Spin conditions in density-matrix bounds: formyl chloride (CHOCl) with C–O at 2.4 Å, (6e, 6o)

The model geometry is planar Cs, with these bond lengths in Å: C–Cl 1.77; C–O 1.18; C–H 1.11. Angles: O–C–Cl 124°, H–C–Cl 110°. From there C–O is set to 2.4 Å, the pieces moving rigidly. H is the Coulomb Hamiltonian of 6 electrons in the 6 natural orbitals of a CASSCF/cc-pVDZ solution, averaged equally over ³A′ and ¹A′, with 13 inner orbitals (11 a′, 2 a″) kept full. This finite model is defined by its integrals in double precision, and its lower bounds say nothing about the continuum.

Orbitals (Cs labels; main atomic weights):
1 (a′): σ(C–Cl); Cl 3p 59%, C 2p 27%
2 (a′): σ(C–O); O 2p 54%, C 2p 30%
3 (a″): π(C–O); O 2p 53%, C 2p 45%
4 (a″): π*(C–O); C 2p 50%, O 2p 47%
5 (a′): σ*(C–O); O 2p 46%, C 2p 33%
6 (a′): σ*(C–Cl); C 2p 45%, Cl 3p 35%

The determinant Φ with occupations |221100⟩ and unpaired spins up lies at −572.4735 hartree. E is H's lowest triplet eigenvalue, in millihartree (mEh) from there, and −E will be called the correlation energy. How much does each way of imposing the spin tighten the lower bound, and can the bounds order the triplet and the singlet of this H?

Energy bounds are rounded outwards (lower ones down, upper ones up). The gaps and percentages that follow come from the printed numbers.

⟨H⟩ is linear in the one- and two-electron density matrices (the moments), so its minimum under conditions that every state obeys is a lower bound, here certified in interval arithmetic. The minimizing moments are called the optimum. With annihilators a, occupations n = a†a and their total N, ⟨B†B⟩ ≥ 0 for any linear combination B of monomials aa (D), a†a† (Q) or a†a (G). For aaa (T1) or a†aa (T2), the three-electron terms cancel in ⟨B†B + BB†⟩ ≥ 0. T2′ is ⟨B†B + CC†⟩ ≥ 0, where C is of type a†aa and B adds single annihilators to it.

Full CI (93 ³A′ functions) gives a state Ψ with the leading weights |221100⟩ 0.518, |212010⟩ 0.174, |201120⟩ 0.162, |210210⟩ 0.128, |021102⟩ 0.0061, |012012⟩ 0.0021 and occupations 1.969, 1.363, 1.048, 0.952, 0.638, 0.029. With such a weight, Φ may lie well above the Hartree–Fock determinant, which would make relative gaps look smaller. Ψ proves E ≤ −175.022 and is numerically exact, so a lower bound's gap to that is its own slack. The lowest singlet (¹A′, led by |222000⟩ 0.388, |220200⟩ 0.239) is at most −182.908, the lowest quintet (⁵A′, led by |211110⟩ 0.983, |011112⟩ 0.012) is at most −153.7 and the lowest septet (⁷A′, led by |111111⟩ 1.00) is at most 301.0.

With only ⟨X(N − 6)⟩ = 0, for X = 1 or a†a, every spin is admitted, so the singlet caps the bound at −182.908. ⟨X(S_z − 1)⟩ = 0 admits every S ≥ 1. ⟨S²⟩ = 2 on spin-averaged moments admits mixtures, such as 2/3 singlet and 1/3 quintet (2/3×0 + 1/3×6 = 2). Those trial states give 2/3×(−182.908) + 1/3×(−153.7) ≈ −173.2, which is above E, so this mixture does no harm. One can also fix ⟨S²⟩ together with any S_z of the triplet. In the top component, S_z = 1, which is Ψ's and has 4 ↑ and 2 ↓ electrons, ⟨S₋S₊⟩ = 2 − 1×2 = 0, so ⟨XS₊⟩ = 0 as well.

Lower bounds on E, with gaps over the correlation energy:
imposed | moments | DQG | DQG+T1 | DQG+T1+T2′ | seconds | ⟨S²⟩ at DQG
no spin | 204 | −193.51 (11%) | −185.42 (5.9%) | −183.77 (5.0%) | 0.04/0.08/0.4 | 0.58
S², averaged | 204 | −190.47 (8.8%) | −177.15 (1.2%) | −175.941 (0.53%) | 0.04/0.08/0.4 | 2.00
S_z = 1 alone | 500 | −177.82 (1.6%) | −175.577 (0.32%) | −175.084 (0.035%) | 0.2/0.3/1.7 | 2.01
S², S_z = 0 | 500 | −190.40 (8.8%) | −177.06 (1.2%) | −175.900 (0.50%) | 0.1/0.3/1.7 | 2.00
S², S_z = 1, S₊ | 500 | −177.72 (1.5%) | −175.537 (0.29%) | −175.075 (0.030%) | 0.2/0.3/1.7 | 2.00

The top component closes 83% of the averaged DQG gap.

Even in the top component, the DQG optimum violates T1, for example on orbitals 1 [σ(C–Cl)], 2 [σ(C–O)], 5 [σ*(C–O)] and 6 [σ*(C–Cl)]. Take B₁ = a₆↓a₅↑a₁↑ and B₂ = a₆↑a₂↓a₁↑ (braces are anticommutators).
rounded mean of | Ψ | DQG
{B₁†, B₁} = n₁↑n₅↑n₆↓ + (1−n₁↑)(1−n₅↑)(1−n₆↓) = 1 − n₁↑ − n₅↑ − n₆↓ + n₁↑n₅↑ + n₁↑n₆↓ + n₅↑n₆↓ | 0.0015 | 0.0026
{B₂†, B₂} = n₁↑n₂↓n₆↑ + (1−n₁↑)(1−n₂↓)(1−n₆↑) | 0.0017 | −0.0006
{B₁†, B₂} = [n₁↑ + (1−n₁↑)]a†₅↑a†₆↓a₆↑a₂↓ = a†₅↑a†₆↓a₆↑a₂↓ | 0.0007 | 0.0039
The last column's −0.0006 for B₂ is already impossible, and the cross term makes it worse. For B = B₁ − B₂, ⟨B†B + BB†⟩ = 0.0026 − 0.0006 − 2×0.0039 = −0.0058, against 0.0018 in Ψ. Alone, this 2×2 block gives E ≥ −177.65, closing 2.6% of the gap.

There too, the DQG optimum violates T2, for example on orbitals 1 [σ(C–Cl)], 2 [σ(C–O)], 5 [σ*(C–O)] and 6 [σ*(C–Cl)]. Take B₁ = a†₅↑a₆↑a₁↓ and B₂ = a†₂↓a₆↓a₁↓.
rounded mean of | Ψ | DQG
{B₁†, B₁} = n₁↓(1−n₅↑)n₆↑ + (1−n₁↓)n₅↑(1−n₆↑) = n₅↑ − n₁↓n₅↑ + n₁↓n₆↑ − n₅↑n₆↑ | 0.0018 | 0.0018
{B₂†, B₂} = n₁↓(1−n₂↓)n₆↓ + (1−n₁↓)n₂↓(1−n₆↓) | 0.0026 | 0.0006
{B₁†, B₂} = −[n₁↓ + (1−n₁↓)]a†₂↓a†₆↑a₆↓a₅↑ = −a†₂↓a†₆↑a₆↓a₅↑ | −0.0007 | −0.0039
In the last column the cross term's size exceeds the Cauchy–Schwarz limit √(0.0018×0.0006) = 0.0010. For B = B₁ + B₂, ⟨B†B + BB†⟩ = 0.0018 + 0.0006 − 2×0.0039 = −0.0054, against 0.0030 in Ψ. Alone, this 2×2 block gives E ≥ −177.66, closing 2.2% of the gap.

With averaged moments, the DQG optimum violates T1, for example on orbitals 2 [σ(C–O)], 3 [π(C–O)] and 5 [σ*(C–O)]. Take B₁ = a₅↓a₃↑a₂↑ and B₂ = a₅↑a₃↓a₂↑.
rounded mean of | averaged Ψ | DQG
{B₁†, B₁} = n₂↑n₃↑n₅↓ + (1−n₂↑)(1−n₃↑)(1−n₅↓) = 1 − n₂↑ − n₃↑ − n₅↓ + n₂↑n₃↑ + n₂↑n₅↓ + n₃↑n₅↓ | 0.052 | −0.015
{B₂†, B₂} = n₂↑n₃↓n₅↑ + (1−n₂↑)(1−n₃↓)(1−n₅↑) | 0.103 | −0.021
{B₁†, B₂} = [n₂↑ + (1−n₂↑)]a†₃↑a†₅↓a₅↑a₃↓ = a†₃↑a†₅↓a₅↑a₃↓ | 0.000 | 0.056
The last column's −0.021 for B₂ is already impossible, and the cross term makes it worse. For B = B₁ − B₂, ⟨B†B + BB†⟩ = −0.015 − 0.021 − 2×0.056 = −0.148, against 0.155 in the averaged Ψ.

The singlet is bounded with averaged moments and ⟨S²⟩ = 0. With the top component's bounds and the two trial energies, that encloses its height above the triplet.
conditions | singlet ≥ | at least | at most
DQG | −191.55 | −191.55 − (−175.022) = −16.528 | −182.908 − (−177.72) = −5.188
DQG+T1 | −185.10 | −185.10 − (−175.022) = −10.078 | −182.908 − (−175.537) = −7.371
DQG+T1+T2′ | −183.758 | −183.758 − (−175.022) = −8.736 | −182.908 − (−175.075) = −7.833
DQG proves that the singlet is the lower of the two in these orbitals, and the last rung pins the splitting to a width of 0.903, or 11% of the trial energies' difference.